Onsager's bound for At⁷⁺

In atomic units and in the continuum, 78 electrons around a fixed charge 85 have H = Σ (pᵢ²/2 − 85/rᵢ) + Σ 1/rᵢⱼ, with 3003 pairs. Bound the lowest energy E.

Final and intermediate bounds are rounded outwards (lower ones down, upper ones up), with their coefficients rounded in the safe direction. Gaps and percentages come from the printed numbers.

1. Bare shells. The repulsion is positive and can be dropped. The levels −7225/(2n²), with 2n² places each, fill as 2, 8, 18, 32, 18, so E ≥ −(7225/2)·(2 + 8/4 + 18/9 + 32/16 + 18/25) ≥ −31510.

2. Screened shells. Let v = δ/(e^(δr) − 1). Lowering the centrifugal 1/r² to v² + δv makes −85v solvable (Eckart), with levels −(85/n − nδ/2)²/2 for all ℓ < n. Once n²δ ≥ 170 a level counts as 0, which is higher. Their filled sum is at least
S = −(85 − δ/2)² − 4(85/2 − δ)² − 9(85/3 − 3δ/2)² − 16(85/4 − 2δ)² = −28900 + 2550δ − 177δ²/2, if δ ≥ 6.8, which unbinds n = 5 and leaves 18 of the 78 at zero energy.
A cloud with potential Q(1/r − v) turns p²/2 − 85/r into Q/85 of the screened operator plus 1 − Q/85 of the bare one, and each is filled separately.

3. Onsager's inequality. The kernel (1 − e^(−μr))/r < 1/r is positive definite, and completing its square about a potential u(r)/r with u(0) = 0 gives Σ 1/rᵢⱼ ≥ Σ u(rᵢ)/rᵢ − ½∫(u′² + u″²/μ²)dr − 39μ. For u = Q(1 − rv) the integral term is Q²(δ + δ³/(5μ²))(15 − π²)/36, and (15 − π²)/36 < 1/7. The best μ/δ is near (2Q²/1365)^(1/3). Here and below, the rows show the best Q from a scan of integers, and a few others.
Q = 39, μ = 1.3δ: E ≥ (39/85)S − (46/85)·31510 − (1521/7 + 1521/(35·1.3²) + 78·1.3/2)δ ≥ −30320 + 876.3δ − 40.61δ², at least −25600 for δ = 11.
Q = 58, μ = 1.7δ: E ≥ (58/85)S − (27/85)·31510 − (3364/7 + 3364/(35·1.7²) + 78·1.7/2)δ ≥ −29730 + 1159δ − 60.39δ², at least −24170 for δ = 9.6.
Q = 78, μ = 2.1δ: E ≥ (78/85)S − (7/85)·31510 − (6084/7 + 6084/(35·2.1²) + 78·2.1/2)δ ≥ −29120 + 1349δ − 81.22δ², at least −23520 for δ = 8.3.
Q = 85, μ = 2.2δ: E ≥ S − (7225/7 + 7225/(35·2.2²) + 78·2.2/2)δ ≥ −28900 + 1389δ − 88.5δ², at least −23460 for δ = 7.8.

4. A trial state. For this bound, take the filling 1s² 2p⁶ 2s² 3d¹⁰ 3s² 3p⁶ 4f¹⁴ 4s² 4p⁶ 4d¹⁰ 5g¹⁸, which needn't be the atom's own. Average over determinants and drop exchange. By Newton's theorem each pair repels by at most ⟨1/r⟩ of its later member, so each subshell sees a point charge Z* and can be hydrogenic. Within a nodeless one there is a further factor 1 − C(4n, 2n)/16ⁿ, at most 5/8 for 1s, 0.73 for 2p, 0.78 for 3d, 0.81 for 4f and 0.83 for 5g. Some combination of hydrogenic 3d and 4d is orthogonal to the 3d already chosen, and serves as 4d with energy at most −Z*²/32; likewise for 2s, 3s, 3p, 4s and 4p.
1s²: Z* = 85 − 5/16 = 84.6875, energy −2·84.6875²/2 ≤ −7171
2p⁶: Z* = 85 − 2 − 2.5·0.73 = 81.175, energy −6·81.175²/8 ≤ −4942
2s²: Z* = 85 − 8 − 0.5 = 76.5, energy −2·76.5²/8 ≤ −1463
3d¹⁰: Z* = 85 − 10 − 4.5·0.78 = 71.49, energy −10·71.49²/18 ≤ −2839
3s²: Z* = 85 − 20 − 0.5 = 64.5, energy −2·64.5²/18 ≤ −462
3p⁶: Z* = 85 − 22 − 2.5 = 60.5, energy −6·60.5²/18 ≤ −1220
4f¹⁴: Z* = 85 − 28 − 6.5·0.81 = 51.735, energy −14·51.735²/32 ≤ −1170
4s²: Z* = 85 − 42 − 0.5 = 42.5, energy −2·42.5²/32 ≤ −112
4p⁶: Z* = 85 − 44 − 2.5 = 38.5, energy −6·38.5²/32 ≤ −277
4d¹⁰: Z* = 85 − 50 − 4.5 = 30.5, energy −10·30.5²/32 ≤ −290
5g¹⁸: Z* = 85 − 60 − 8.5·0.83 = 17.945, energy −18·17.945²/50 ≤ −115
The sum is −20061, and rounding up, E ≤ −20060.

Result: −23460 ≤ E ≤ −20060. Relative to the trial state's total binding, 20060, the gaps are 57.1% (no repulsion) and 16.9% (Onsager). Screening with Q = 85 closes 70.3% of the first gap.

Uncertified slack: at Q = 85 and δ = 7.8 the true one-particle levels are 1s² −3289, 2s² −602, 2p⁶ −597, 3s² −138, 3p⁶ −134, 3d¹⁰ −124, 4s² −16, 4p⁶ −13, 4d¹⁰ −5.3, with 32 left near zero. They sum to about −13847, against S ≈ −14394, so step 2 loses 547. A numerical mean field with exchange gives −21257, which is 1197 below the trial bound. That leaves 1656 of the gap 3400 to Onsager's step and that estimate's own error.

Rescaling step 1 shows that a state with kinetic energy T has a nuclear attraction of at most 2√(31510T). In the state of energy E, T = −E ≥ 20060 by the virial theorem, and the repulsion is the attraction less 2T. That falls with T here, so ⟨Σ 1/rᵢⱼ⟩ ≤ 2√(31510·20060) − 2·20060 ≤ 10200.

Second case. Onsager's bound for Cf²⁰⁺. 78 electrons around a fixed charge 98 have H = Σ (pᵢ²/2 − 98/rᵢ) + Σ 1/rᵢⱼ, with 3003 pairs.

1. Bare shells. The levels −4802/n², with 2n² places each, fill as 2, 8, 18, 32, 18, so E ≥ −4802·(2 + 8/4 + 18/9 + 32/16 + 18/25) ≥ −41880.

2. Screened shells. Their filled sum is at least
S = −(98 − δ/2)² − 4(49 − δ)² − 9(98/3 − 3δ/2)² − 16(49/2 − 2δ)² = −38416 + 2940δ − 177δ²/2, if δ ≥ 7.84, which unbinds n = 5 and leaves 18 of the 78 at zero energy.

3. One kernel for everything. The kernel w = 1/r − v has a positive Fourier transform (Mathieu's inequality), and w(0) = δ/2. So the w-energy of 78 unit charges and a central −Q, self-energies included, isn't negative: Σ 1/rᵢⱼ ≥ QΣ w(rᵢ) − (78 + Q²)δ/4.
Q = 39: E ≥ (39/98)S − (59/98)·41880 − (78/4 + 1521/4)δ ≥ −40510 + 770.2δ − 35.22δ², at least −36300 for δ = 11.
Q = 51: E ≥ (51/98)S − (47/98)·41880 − (78/4 + 2601/4)δ ≥ −40080 + 860.2δ − 46.06δ², at least −36070 for δ = 9.3.
Q = 78: E ≥ (39/49)S − (10/49)·41880 − (78/4 + 6084/4)δ ≥ −39130 + 799.5δ − 70.44δ², at least −37220 for δ = 7.9.

4. Onsager's inequality. The kernel (1 − e^(−μr))/r < 1/r is positive definite, and completing its square about a potential u(r)/r with u(0) = 0 gives Σ 1/rᵢⱼ ≥ Σ u(rᵢ)/rᵢ − ½∫(u′² + u″²/μ²)dr − 39μ. The best μ/δ is near (2Q²/1365)^(1/3).
Q = 39, μ = 1.3δ: E ≥ (39/98)S − (59/98)·41880 − (1521/7 + 1521/(35·1.3²) + 78·1.3/2)δ ≥ −40510 + 876.3δ − 35.22δ², at least −35070 for δ = 12.
Q = 58, μ = 1.7δ: E ≥ (29/49)S − (20/49)·41880 − (3364/7 + 3364/(35·1.7²) + 78·1.7/2)δ ≥ −39830 + 1159δ − 52.38δ², at least −33420 for δ = 11.
Q = 78, μ = 2.1δ: E ≥ (39/49)S − (10/49)·41880 − (6084/7 + 6084/(35·2.1²) + 78·2.1/2)δ ≥ −39130 + 1349δ − 70.44δ², at least −32680 for δ = 9.6.
Q = 88, μ = 2.2δ: E ≥ (44/49)S − (5/49)·41880 − (7744/7 + 7744/(35·2.2²) + 78·2.2/2)δ ≥ −38770 + 1402δ − 79.47δ², at least −32590 for δ = 8.8.

5. A trial state.
1s²: Z* = 98 − 5/16 = 97.6875, energy −2·97.6875²/2 ≤ −9542
2p⁶: Z* = 98 − 2 − 2.5·0.73 = 94.175, energy −6·94.175²/8 ≤ −6651
2s²: Z* = 98 − 8 − 0.5 = 89.5, energy −2·89.5²/8 ≤ −2002
3d¹⁰: Z* = 98 − 10 − 4.5·0.78 = 84.49, energy −10·84.49²/18 ≤ −3965
3s²: Z* = 98 − 20 − 0.5 = 77.5, energy −2·77.5²/18 ≤ −667
3p⁶: Z* = 98 − 22 − 2.5 = 73.5, energy −6·73.5²/18 ≤ −1800
4f¹⁴: Z* = 98 − 28 − 6.5·0.81 = 64.735, energy −14·64.735²/32 ≤ −1833
4s²: Z* = 98 − 42 − 0.5 = 55.5, energy −2·55.5²/32 ≤ −192
4p⁶: Z* = 98 − 44 − 2.5 = 51.5, energy −6·51.5²/32 ≤ −497
4d¹⁰: Z* = 98 − 50 − 4.5 = 43.5, energy −10·43.5²/32 ≤ −591
5g¹⁸: Z* = 98 − 60 − 8.5·0.83 = 30.945, energy −18·30.945²/50 ≤ −344
The sum is −28084, and rounding up, E ≤ −28080.

Result: −32590 ≤ E ≤ −28080. Relative to the trial state's total binding, 28080, the gaps are 49.1% (no repulsion), 28.5% (Onsager, one kernel) and 16.1% (Onsager). Screening with Q = 88 closes 67.3% of the first gap.

Uncertified slack: at Q = 88 and δ = 8.8 the true one-particle levels are 1s² −4424, 2s² −848, 2p⁶ −842, 3s² −224, 3p⁶ −219, 3d¹⁰ −208, 4s² −50, 4p⁶ −46, 4d¹⁰ −37, 4f¹⁴ −23, 5s² −10, 5p⁶ −8.7, 5d¹⁰ −5.8. They sum to about −20636, against (44/49)S − (5/49)·41880 ≈ −21692, so step 2 loses 1056. A numerical mean field with exchange gives −29695, which is 1615 below the trial bound. That leaves 1839 of the gap 4510 to Onsager's step and that estimate's own error.